Two-electron density-matrix bounds for SiBr at 3.2 Å, (11e, 8o)

The bond is stretched from 2.24 to 3.2 Å. H is the Coulomb Hamiltonian of 11 electrons in the 8 natural orbitals of a ²B₂ CASSCF/def2-SVP solution, with 19 inner orbitals (10 a₁, 1 a₂, 4 b₁, 4 b₂) kept full. This finite model is defined by its integrals in double precision, and its lower bounds say nothing about the continuum.

Orbitals (C2v labels; main atomic weights):
1 (a₁): Br 4sσ
2 (b₂), 3 (b₁): Br 4pπ
4 (a₁): Si 3sσ
5 (a₁): σ; Br 4p 68%, Si 3p 28%
6 (b₂): Si 3pπ
7 (a₁): σ*; Si 3p 70%, Br 4p 27%
8 (b₁): Si 3pπ

The determinant Φ with occupations |22222100⟩ and unpaired spins up lies at −2860.8436 hartree. E is H's lowest doublet eigenvalue, in millihartree (mEh) from there, and −E will be called the correlation energy. How closely does each positivity condition bound E, and what does it forbid?

Energy bounds are rounded outwards (lower ones down, upper ones up). The gaps and percentages that follow come from the printed numbers, and are rounded down where marked ≥.

⟨H⟩ is linear in the one- and two-electron density matrices (the moments), so its minimum under conditions that every state obeys is a lower bound, here certified in interval arithmetic. The minimizing moments are called the optimum. With annihilators a, occupations n = a†a and their total N, ⟨B†B⟩ ≥ 0 for any linear combination B of monomials aa (D), a†a† (Q) or a†a (G). For aaa (T1) or a†aa (T2), the three-electron terms cancel in ⟨B†B + BB†⟩ ≥ 0. With S_z = S = 1/2, the sum rules are ⟨X(N↑ − 6)⟩ = ⟨X(N↓ − 5)⟩ = ⟨XS₊⟩ = 0 for X = 1 or a†a. They fix 15 ↑↑, 30 ↑↓ and 10 ↓↓ electron pairs, and 1, 6 and 3 hole pairs. The 876 distinct moments fill blocks of these sizes.
operators | A₁ | A₂ | B₁ | B₂
D, Q, ΔS_z = 0 | 24 | 8 | 16 | 16
D, Q, ΔS_z = ±1 | 8 | 4 | 8 | 8
G, ΔS_z = 0 | 48 | 16 | 32 | 32
G, ΔS_z = ±1 | 24 | 8 | 16 | 16
T1, ΔS_z = ±1/2 | 64 | 48 | 56 | 56
T1, ΔS_z = ±3/2 | 12 | 16 | 14 | 14
T2, ΔS_z = ±1/2 | 224 | 144 | 184 | 184
T2, ΔS_z = ±3/2 | 64 | 48 | 56 | 56

H couples Φ by V = 96 mEh to a function with occupations |22220120⟩ that lies Δ = 396 above it, so those two alone reach about Δ/2 − √(V² + Δ²/4) = −22. Full CI (252 ²B₂ functions) gives a state Ψ with the leading weights |22222100⟩ 0.904, |22220120⟩ 0.042, |22202102⟩ 0.014, |22121111⟩ 0.010, |22221110⟩ 0.010, |22211102⟩ 0.0054 and occupations 2.000, 1.996, 1.984, 1.957, 1.876, 1.003, 0.126, 0.057. Ψ proves E ≤ −46.0913 and is numerically exact, so a lower bound's gap to that is its own slack. Among cheaper upper bounds, CISD (57 functions) gives −42.0, CISDT (152 functions) gives −44.91 and CISDTQ (234 functions) gives −46.0736, with excitations counted by orbital occupations.

In the ladder, Pauli caps each spin orbital at one electron. An eigenvalue is the least value of a condition's mean square over B with coefficients of norm 1, and the last column has those below −10⁻⁵ of the next two conditions, at each optimum.
conditions | E ≥ | gap | gap over −E | seconds | eigenvalues
D | −8471 | 8424.9087 | 18279% | 0.7 | Q −4.5, G −25
D+Pauli | −5265 | 5218.9087 | 11323% | 0.7 | Q −1.0, G −8.2
DQ | −137.5 | 91.4087 | 198% | 0.9 | G −0.91, T1 −0.34
DG | −80.9 | 34.8087 | 76% | 1.3 | Q −0.15, T1 −0.11
DQG | −49.26 | 3.1687 | 6.9% | 1.5 | T1 −0.010, T2 −0.014
DQG+T1 | −47.542 | 1.4507 | 3.1% | 3.0 | T2 −0.0053
DQG+T2 | −46.1254 | 0.0341 | 0.074% | 17 | T1 −0.00012
DQG+T1+T2 | −46.1219 | 0.0306 | 0.066% | 19 | –

D alone lets orbital 1 [Br 4sσ] hold 5.32 electrons, and Pauli closes 38% of the D gap.

The D+Pauli optimum violates Q, for example on orbital 1 [Br 4sσ]. For B = a†₁↑a†₁↓, B†B = (1−n₁↑)(1−n₁↓) = 1 − n₁↑ − n₁↓ + n₁↑n₁↓ has the rounded mean 0.000 in Ψ, but −0.967 in that optimum. In all, Q closes 98% of the D+Pauli gap. Imposing this inequality alone gives E ≥ −5012, or 4.9% of the gain from Q.

The DQ optimum violates G, for example on orbitals 2 [Br 4pπ] and 8 [Si 3pπ]. For B = a†₂↑a₈↓, B†B = (1−n₂↑)n₈↓ = n₈↓ − n₂↑n₈↓ has the rounded mean 0.000 in Ψ, but −0.240 in that optimum. In all, G closes 97% of the DQ gap. Imposing this inequality alone gives E ≥ −136.6, or 1.0% of the gain from G. All of G on these 2 orbitals gives E ≥ −136.6, or 1.0% of that gain.

The DG optimum violates Q, for example on orbital 2 [Br 4pπ]. For B = a†₂↑a†₂↓, B†B = (1−n₂↑)(1−n₂↓) = 1 − n₂↑ − n₂↓ + n₂↑n₂↓ has the rounded mean 0.000 in Ψ, but −0.041 in that optimum. In all, Q closes 91% of the DG gap. Imposing this inequality alone gives E ≥ −79.9, or 3.2% of the gain from Q.

The DQG optimum violates T1, for example on orbitals 4 [Si 3sσ], 5 [σ], 7 [σ*] and 8 [Si 3pπ]. Take B₁ = a₅↓a₄↓a₄↑, B₂ = a₇↓a₇↑a₅↓ and B₃ = a₈↓a₈↑a₄↓, with {B₂†, B₃} = 0 (braces are anticommutators).
rounded mean of | Ψ | DQG
{B₁†, B₁} = n₄↑n₄↓n₅↓ + (1−n₄↑)(1−n₄↓)(1−n₅↓) = 1 − n₄↑ − n₄↓ − n₅↓ + n₄↑n₄↓ + n₄↑n₅↓ + n₄↓n₅↓ | 0.916 | 0.928
{B₂†, B₂} = n₅↓n₇↑n₇↓ + (1−n₅↓)(1−n₇↑)(1−n₇↓) | 0.007 | 0.006
{B₃†, B₃} = n₄↓n₈↑n₈↓ + (1−n₄↓)(1−n₈↑)(1−n₈↓) | 0.008 | 0.004
{B₁†, B₂} = [n₅↓ + (1−n₅↓)]a†₄↑a†₄↓a₇↓a₇↑ = a†₄↑a†₄↓a₇↓a₇↑ | −0.053 | −0.084
{B₁†, B₃} = −[n₄↓ + (1−n₄↓)]a†₄↑a†₅↓a₈↓a₈↑ = −a†₄↑a†₅↓a₈↓a₈↑ | 0.048 | 0.054
For B = B₁ + 6B₂ − 5B₃, the last column gives ⟨B†B + BB†⟩ = 0.928 + 36×0.006 + 25×0.004 − 12×0.084 − 10×0.054 = −0.304, against 0.252 in Ψ. In all, T1 closes 54% of the DQG gap. Imposing this 3×3 block alone gives E ≥ −49.12, or 8.1% of the gain from T1. All of T1 on these 4 orbitals gives E ≥ −48.34, or 54% of that gain.

The DQG optimum violates T2, for example on orbitals 5 [σ], 6 [Si 3pπ] and 7 [σ*]. Take B₁ = a†₆↑a₇↓a₆↓ and B₂ = a†₇↑a₇↓a₅↓.
rounded mean of | Ψ | DQG
{B₁†, B₁} = (1−n₆↑)n₆↓n₇↓ + n₆↑(1−n₆↓)(1−n₇↓) = n₆↑ − n₆↑n₆↓ − n₆↑n₇↓ + n₆↓n₇↓ | 0.9327 | 0.9280
{B₂†, B₂} = n₅↓(1−n₇↑)n₇↓ + (1−n₅↓)n₇↑(1−n₇↓) | 0.0070 | 0.0041
{B₁†, B₂} = −[n₇↓ + (1−n₇↓)]a†₆↓a†₇↑a₆↑a₅↓ = −a†₆↓a†₇↑a₆↑a₅↓ | −0.0783 | −0.0823
In the last column the cross term's size exceeds the Cauchy–Schwarz limit √(0.9280×0.0041) = 0.0617. For B = B₁ + 8B₂, ⟨B†B + BB†⟩ = 0.9280 + 64×0.0041 − 16×0.0823 = −0.1264, against 0.1279 in Ψ. In all, T2 closes 99% of the DQG gap. Imposing this 2×2 block alone gives E ≥ −49.24, or 0.6% of the gain from T2. All of T2 on these 3 orbitals gives E ≥ −49.20, or 1.9% of that gain.

The DQG+T1 optimum violates T2, for example on orbitals 4 [Si 3sσ], 5 [σ], 6 [Si 3pπ] and 7 [σ*]. Take B₁ = a†₆↑a₇↓a₄↓ and B₂ = a†₆↑a₇↓a₅↓.
rounded mean of | Ψ | DQG+T1
{B₁†, B₁} = n₄↓(1−n₆↑)n₇↓ + (1−n₄↓)n₆↑(1−n₇↓) = n₆↑ − n₄↓n₆↑ + n₄↓n₇↓ − n₆↑n₇↓ | 0.0168 | 0.0181
{B₂†, B₂} = n₅↓(1−n₆↑)n₇↓ + (1−n₅↓)n₆↑(1−n₇↓) | 0.0031 | 0.0011
{B₁†, B₂} = [(1−n₆↑)n₇↓ − n₆↑(1−n₇↓)]a†₄↓a₅↓ = −(n₆↑ − n₇↓)a†₄↓a₅↓ | 0.0070 | 0.0080
In the last column the cross term's size exceeds the Cauchy–Schwarz limit √(0.0181×0.0011) = 0.0045. For B = B₁ − 2B₂, ⟨B†B + BB†⟩ = 0.0181 + 4×0.0011 − 4×0.0080 = −0.0095, against 0.0012 in Ψ. In all, T2 closes 98% of the DQG+T1 gap. Imposing this 2×2 block alone gives E ≥ −47.522, or 1.4% of the gain from T2. All of T2 on these 4 orbitals gives E ≥ −47.160, or 27% of that gain.

The optima's moments, here and above, are uncertified. In this selection, n with no arrow counts both spins, and S is an orbital's spin.
rounded mean of | Ψ | DQG+T1+T2 | DQG+T1 | DQG | DQ
n₁ | 2.000 | 2.000 | 2.000 | 2.000 | 2.000
n₂ | 1.996 | 1.996 | 1.993 | 1.995 | 1.542
n₃ | 1.984 | 1.984 | 1.977 | 1.971 | 1.519
n₄ | 1.957 | 1.957 | 1.953 | 1.946 | 1.867
n₅ | 1.876 | 1.876 | 1.873 | 1.873 | 1.732
n₆ | 1.003 | 1.003 | 0.999 | 1.004 | 1.177
n₇ | 0.126 | 0.126 | 0.133 | 0.132 | 0.495
n₈ | 0.057 | 0.058 | 0.072 | 0.079 | 0.669
a†₇↑a†₇↓a₅↓a₅↑ | −0.198 | −0.198 | −0.190 | −0.186 | −0.284
a†₈↑a†₈↓a₄↓a₄↑ | −0.119 | −0.119 | −0.116 | −0.119 | −0.104
a†₇↑a†₇↓a₄↓a₄↑ | −0.053 | −0.053 | −0.070 | −0.084 | −0.148
S₃·S₈ | −0.010 | −0.010 | −0.012 | −0.013 | −0.190
S₅·S₆ | −0.007 | −0.007 | −0.009 | −0.006 | −0.013

So −46.1219 ≤ E ≤ −46.0913. CISD provably holds at least 42.0/49.26 ≥ 85.2% of the correlation energy by DQG, and 42.0/46.1219 ≥ 91.0% by DQG+T1+T2.